A moment bootstrap for the Hubbard model on the square lattice of staggered dimers at n = 2/3

Spin-½ electrons move on an infinite two-dimensional lattice with sites A and B in each cell. Each cell's bonds, with the far end's cell offset in brackets, are of three types:
  α (dimers): A–B, with t = 1
  β (between dimers): B–A(1,0), B–A(0,1), with t = 0.7
  γ (between dimers): B–A(1,1), with t = 0.7
Each site has four bonds.

  H = −Σ_bonds t T_ij + Σ_sites U d_i,

with T_ij = Σ_σ (c†_iσ c_jσ + h.c.), n_i = n_i↑ + n_i↓ and d_i = n_i↑ n_i↓. Here U = 2. There are n = 2/3 electrons per site, or 4/3 per cell, and e is the ground-state energy per site. Which families of operators raise the lower bound on e most?

Bounds on e are rounded outwards (lower ones down, upper ones up). Gaps and percentages come from the rounded bounds.

For any operators O_a, the matrix ⟨O_a† O_b⟩ is positive semidefinite. The expectation values (moments) of a ground state averaged over the symmetries of H obey this. So the least energy of all symmetric moments that do, and that have the given density, is a lower bound, which a sum of squares certifies. Sites are named by position, so B10 is site B of cell (1,0). The equation of motion
  [c↑(A11), H] = −0.7 [c↑(B00) + c↑(B01) + c↑(B10)] + 2 n↓(A11) c↑(A11) − c↑(B11)
suggests which O to try.

Positive density matrices on single bonds, kept throughout, give e ≥ −1.9134. At that optimum the amplitudes g = ⟨c†_i↑ c_j↑⟩ around a site have Σg² = 4 × 0.3312² ≈ 0.439, above Pauli's limit ⟨n↑⟩(1 − ⟨n↑⟩) = 0.333 × 0.667 ≈ 0.222. Operators are taken from windows: those of radius 0 to 3, counted in bonds, around the site A00 hold 1, 5, 13 and 25 sites. Taking as O every c_i and c†_i in the largest window gives −1.2300. That optimum has Σg² = 0.213² + 2 × 0.189² + 0.200² ≈ 0.157. The site is empty, spin up, spin down or doubly occupied with probabilities 0.3366, 0.33005, 0.33005 and 0.0033, for which Cauchy–Schwarz allows 0.33005(√0.3366 + √0.0033)² ≈ 0.134, so no state has these moments. Adding b_iσ = (2n_i,−σ − 1)c_iσ gives −1.0936. With windows of radius 0, 1, 2 and 3 this bound is −1.9134, −1.3031, −1.1577 and −1.0936.

Upper bounds come from trial states. Uncorrelated sites, filled at random so as to minimize just the on-site terms, have energy 0. A Hartree–Fock state with no appreciable local spins and about equal densities on all sites gives e ≤ −0.9573. Separate strips holding 7/8 of the bonds, in matrix-product states of bond dimension 50, give e ≤ −0.8801. A gap is the distance from a lower bound to −0.9573, relative to the energy 0.9573 gained over the uncorrelated sites.

Each round now tries every remaining family and keeps the best. One-site operators fill the window of radius 2, and the others that of radius 1, which has 4 bonds. Here a pair i, j is a bond; a triple i, j, k is any three connected sites; l is two bonds from i; ñ_i = n_i − 1; S is the spin. Adjoints and all spin components are included. The 4-site ρ is the density matrix of the sites B00 A01 B01 A11. A ground state also has ⟨[H, O]⟩ = 0, which is tried for number-conserving O of low degree whose equation needs no new moments. Trials above a size limit were skipped. Each entry is the rise of the rounded lower bound, in percent of the distance 0.1363 from −1.0936 to the upper bound, and 0 stands for anything under 0.05.
family | new moments at first | round 1 | round 2 | round 3 | round 4 | round 5 | round 6
{n_i, n_i², S_i, c†_i c_j} | 132 | 0 | 0 | 0 | 0.1 | 0.1 | 0.1
{c_i c_i, c_i c_j} | 41 | 0 | 0 | 0 | 0 | 0 | 0
ñ_i c_j | 147 | 2.8 | 0.4 | 0.4 | 0.3 | 0.3 | 0.2
S_i c_j | 147 | 7.3 | kept | kept | kept | kept | kept
c†_i c_j c_j | 144 | 0.7 | 0.2 | 0.1 | 0.1 | 0.1 | 0.1
S_i b_j | 147 | 3.0 | 0.7 | kept | kept | kept | kept
c†_i c_j c_k | 945 | 0 | 0.2 | 0.4 | not tried | not tried | not tried
c†_i c_l | 33 | 0 | 0 | 0 | 0 | 0 | 0
S_i c_l | 237 | 0.8 | 0.7 | 1.4 | kept | kept | kept
4-site ρ | 478 | 1.1 | 0.1 | 0.1 | 0.3 | 0.3 | kept
⟨[H, O]⟩ = 0 | 0 | 0.2 | 0.3 | 0.4 | 0.4 | kept | kept
Most of what ñ_i c_j offered in round 1 is also supplied by S_i c_j. Most of what S_i b_j offered in round 1 is also supplied by S_i c_j.

In the ladder each row adds to those above it. The last columns are some uncertified means at one optimum. Sums and limits use their unrounded values.
added | moments | largest matrix | seconds for this solve alone | lower bound | gap | d_i | T_ij on α | T_ij on β | T_ij on γ | S_i·S_j on α | Σg² | its Cauchy–Schwarz limit
bonds only | 26 | 4 | <0.1 | −1.9134 | 99.9% | 0.070 | 1.325 | 1.325 | 1.325 | −0.145 | 0.439 | 0.213
c_i | 59 | 25 | <0.1 | −1.2300 | 28% | 0.003 | 0.852 | 0.758 | 0.801 | −0.245 | 0.157 | 0.134
b_i | 137 | 50 | <0.1 | −1.0936 | 14% | 0.046 | 0.944 | 0.672 | 0.695 | −0.140 | 0.142 | 0.198
S_i c_j | 284 | 58 | 0.2 | −1.0837 | 13% | 0.055 | 0.917 | 0.687 | 0.725 | −0.092 | 0.144 | 0.205
S_i b_j | 414 | 66 | 0.3 | −1.0827 | 13% | 0.056 | 0.916 | 0.688 | 0.728 | −0.089 | 0.145 | 0.205
S_i c_l | 700 | 78 | 0.4 | −1.0808 | 13% | 0.057 | 0.920 | 0.688 | 0.724 | −0.091 | 0.145 | 0.206
⟨[H, O]⟩ = 0 | 700 | 78 | 0.5 | −1.0803 | 13% | 0.057 | 0.936 | 0.684 | 0.706 | −0.093 | 0.144 | 0.206
4-site ρ | 1123 | 78 | 2 | −1.0799 | 13% | 0.057 | 0.936 | 0.685 | 0.705 | −0.093 | 0.144 | 0.206
ñ_i c_j | 1267 | 86 | 2 | −1.0796 | 13% | 0.058 | 0.936 | 0.685 | 0.707 | −0.092 | 0.145 | 0.206

From the bound −1.0796 after round 6, leaving out c_i costs 0.2283; b_i costs 0.0713; S_i c_j costs 0.0056; S_i b_j costs 0.0018; S_i c_l costs 0.0018; ⟨[H, O]⟩ = 0 costs 0.0005; 4-site ρ costs 0.0003; ñ_i c_j costs 0.0003.

The gap 0.1223 of the best bound splits among the terms of H by the difference of their uncertified means:
term | coefficient per site | mean in the bound | in the best trial state | part of the gap
d_i | 2 | 0.0576 | 0.1111 | 0.107
T_ij on α bonds | −0.5 | 0.9358 | 0.9588 | −0.012
T_ij on β bonds | −0.7 | 0.6850 | 0.6667 | 0.013
T_ij on γ bonds | −0.35 | 0.7067 | 0.6670 | 0.014

Result: −1.0796 ≤ e ≤ −0.9573, a gap of 13%.